Weighted clusters for the SU(3) Heisenberg model on a bond-depleted triangular lattice, J = (1, 1, 1, 1)

SU(3) spins, each with three colours, sit on an infinite triangular lattice with 2/9 of its bonds removed. Its 2D cell has six sites (A1 to A4, B1, B2), and B2(1,0) is B2 shifted by (1,0) cells. Each cell's 14 bonds form four symmetry classes:
class 1, J₁ = 1: A1–B2(1,0), A2–B2, A3–B1, A4–B1(−1,−1) (making three-site paths)
class 2, J₂ = 1: A1–A3, A1–A3(1,0), A2–A4, A2–A4(1,0) (making chains)
class 3, J₃ = 1: A1–A2, A3–A4(0,1) (making dimers)
class 4, J₄ = 1: A1–B1, A2–B1(0,−1), A3–B2, A4–B2 (making three-site paths)
H = Σ J Pᵢⱼ counts each bond once. Pᵢⱼ swaps two sites' colours. Bound the ground-state energy per site, e.

Bounds are rounded outwards (lower ones down, upper ones up). Unless stated otherwise, gaps and percentages come from the printed numbers.

Let p₁, p₂, p₃, p₄ be the means of ⟨P⟩ over each class. Then e = (2/3)p₁ + (2/3)p₂ + (1/3)p₃ + (2/3)p₄. The contents of Young diagrams with at most three rows show 2p₁ + 2p₄ ≥ −2 on a four-arm star (B1, A1, A3, A2(0,1), A4(1,1)) and p₁ + 2p₂ + p₃ + p₄ ≥ −2 on a five-arm star (A1, A2, A3, B1, A3(1,0), B2(1,0)). Multiplying by 1/6 and 1/3 and summing gives e ≥ −1.0000.

Any state bounds e from above. These repeat a unit along the given cell vectors, perhaps with commuting or disjoint gates on top, so that interval arithmetic can evaluate them on the infinite lattice.
optimized unit | repeated by | e ≤
six unentangled spins | (1,0) (0,1) | 10⁻⁶
two 9-site and one 6-site cluster | (4,0) (0,1) | −0.6264
two 9-site clusters joined by six 3-site gates | (3,0) (0,1) | −0.6924

For Anderson's cluster bound, spread one cell's total couplings, 4 for p₁, 4 for p₂, 2 for p₃ and 4 for p₄, over the matching terms in a cluster, to make an operator W. Averaged over its symmetry copies, ⟨W⟩ = 6e in the ground state, so e ≥ λ/6 for its lowest eigenvalue λ. The weights can be tuned, and other terms added with weights that cancel over equivalent places, since neither changes that average. These are five of 38 clusters tried with tuned weights, each the best trade-off of bound and simplicity in its size range, except IV, picked as a weaker contrast:
I, A1 with its five neighbours: A1, A3(1,0), B2(1,0), B1, A3, A2
II, A1 with its five neighbours and two further sites: A1, A3(1,0), B2(1,0), B1, A3, A2, A4(1,0), A2(1,0)
III, a class-4 bond with its six neighbours and one further site: A1, B1, A3, A3(1,0), A4(1,1), B2(1,0), A2(0,1), A2, A4(1,0)
IV, B1 with its four neighbours and four further sites: B1, A3, A4(1,1), A1, A2(0,1), A3(1,0), A4(0,1), B2(1,0), B2(0,1)
V, A1 with its five neighbours and five further sites: A1, A3(1,0), B2(1,0), B1, A3, A2, B2, A4(1,1), A1(−1,0), A4(1,0), A2(0,1)

The table has certified lower bounds on e, with the number of free weights in brackets. The gap is from a row's best bound to the best trial state's energy, relative to 1.4702, that state's depth below the infinite-temperature energy 7/9.
cluster | sites | bonds by class | equal weights | tuned weights | added pair terms | added three-site terms | gap | seconds
I | 6 | 2+2+1+2 | −1.3334 | −1.0812 (3) | −1.0720 (4) | −1.0717 (5) | 26% | 0.2
II | 8 | 3+4+1+3 | −1.2758 | −0.9854 (7) | −0.9819 (11) | −0.9730 (21) | 19% | 0.8
III | 9 | 3+4+2+4 | −1.2303 | −0.9731 (9) | −0.9659 (17) | −0.9503 (38) | 18% | 2
IV | 9 | 4+4+2+4 | −1.3286 | −1.1121 (3) | none free | −1.1120 (4) | 29% | 0.8
V | 11 | 5+5+2+5 | −1.2368 | −0.9600 (13) | −0.9499 (30) | not run | 18% | 18
On V, tuned weights close 51% of the gap from −1.2368 and added pair terms 1.9%. The 8 sites of II beat the 9 of IV by 0.139.

Number the sites of V from 1 to 11. Each row's terms share its weight evenly.
for | terms | equal weight | mean in a ground state of that W | tuned weight
p₁ | 1–3 | 0.8 | −0.604 | 2.483
p₁ | 4–5 | 0.8 | −0.023 | 0.698
p₁ | 4–8 | 0.8 | −0.739 | 0.531
p₁ | 6–7 | 0.8 | −0.187 | 0.298
p₁ | 7–9 | 0.8 | −0.932 | −0.01
p₂ | 1–2 | 0.8 | −0.701 | 1.567
p₂ | 1–5 | 0.8 | −0.005 | 2.185
p₂ | 5–9 | 0.8 | −0.905 | 0.19
p₂ | 6–10 | 0.8 | −0.635 | 0.124
p₂ | 8–11 | 0.8 | −0.932 | −0.066
p₃ | 1–6 | 1 | −0.296 | 1.979
p₃ | 2–8 | 1 | −0.243 | 0.021
p₄ | 1–4 | 0.8 | −0.143 | 2.578
p₄ | 2–3 | 0.8 | −0.841 | 0.016
p₄ | 3–10 | 0.8 | −0.285 | 0.281
p₄ | 4–11 | 0.8 | −0.885 | 0.592
p₄ | 5–7 | 0.8 | −0.786 | 0.533
Equal weights let p₂ be −0.932 on 8–11 but −0.005 on the equivalent 1–5. Tuning gives these two terms the weights −0.066 and 2.2, and both means become −0.404 in a mixture of the tuned W's lowest states. For the Young diagrams [5,3,3], [4,4,3], [5,4,2], [6,3,2], [5,5,1], W's lowest levels are −5.7600, −5.7599, −5.7243, −5.7155, −5.6185, and no other sector goes below the least of them. With these rounded weights, interval Cholesky factorization proves W ≥ −5.7600, so e ≥ −0.9600.

That optimum still tells apart operators that the lattice makes equivalent. Added terms equalize the sets (a), (b) and (c) in turn, each the best of up to four tried, using five of the 17 further free weights.
set | added terms | mean just before its turn | weight
(a) | P on 3–5 | 0.387 | 0.102
(a) | P on 4–9 | 0.530 | 0.019
(a) | P on 7–10 | −0.028 | −0.121
(b) | P on 1–7 | 0.592 | −0.164
(b) | P on 2–4 | 0.649 | 0.101
(b) | P on 3–6 | 0.779 | 0.063
(c) | P on 3–4 | 0.449 | 0.195
(c) | P on 4–7 | 0.325 | −0.195
The 17 earlier weights are now 2.247, 0.723, 0.579, 0.459, −0.008, 1.518, 2.103, 0.145, 0.316, −0.082, 1.962, 0.038, 2.342, 0.027, 0.443, 0.598, 0.59. With this rounding, W ≥ −5.7187, so e ≥ −0.9532, a gain of 0.0068. With unrounded weights, the three steps bring 55%, 15% and 30% of the gain. The table's −0.9499 comes from a separate certificate, with all 30 free weights tuned to seven decimals.

The best lower bound is the table's entry for V with added pair terms, whose certificate isn't printed. So −0.9499 ≤ e ≤ −0.6924, which is 0.6924 to 0.9499 below the unentangled state's 0.
uncertified mean | optimum of cluster V | best trial state | difference × coefficient in e
p₁ | −0.4454 | −0.3001 | 0.0969
p₂ | −0.4102 | −0.2664 | 0.0959
p₃ | −0.2244 | −0.1492 | 0.0251
p₄ | −0.4570 | −0.3976 | 0.0396
The last column adds up to 0.2575, which is cluster V's gap.

Retuning cluster III, without added terms, at other values of J₄ gives these bounds, beside its uncertified means:
J₄ | e ≥ | p₁ | p₂ | p₃ | p₄
0.25 | −0.8737 | −0.78 | −0.37 | −0.38 | 0.09
0.5 | −0.8751 | −0.72 | −0.38 | −0.32 | −0.11
0.75 | −0.9106 | −0.62 | −0.37 | −0.30 | −0.30
1.25 | −1.0536 | −0.44 | −0.41 | −0.20 | −0.51
1.5 | −1.1417 | −0.38 | −0.40 | −0.21 | −0.55
2 | −1.3423 | −0.24 | −0.36 | −0.23 | −0.65
Used as a trial state at another J₄, the original ground state has energy e + ((2/3)p₄)(J₄ − 1), which can't be below that row's bound. Since e ≤ −0.6924, J₄ = 2 gives p₄ ≥ (−1.3423 + 0.6924)/(2/3) ≥ −0.975 and J₄ = 0.25 gives p₄ ≤ (−0.8737 + 0.6924)/(−0.5) ≤ 0.363.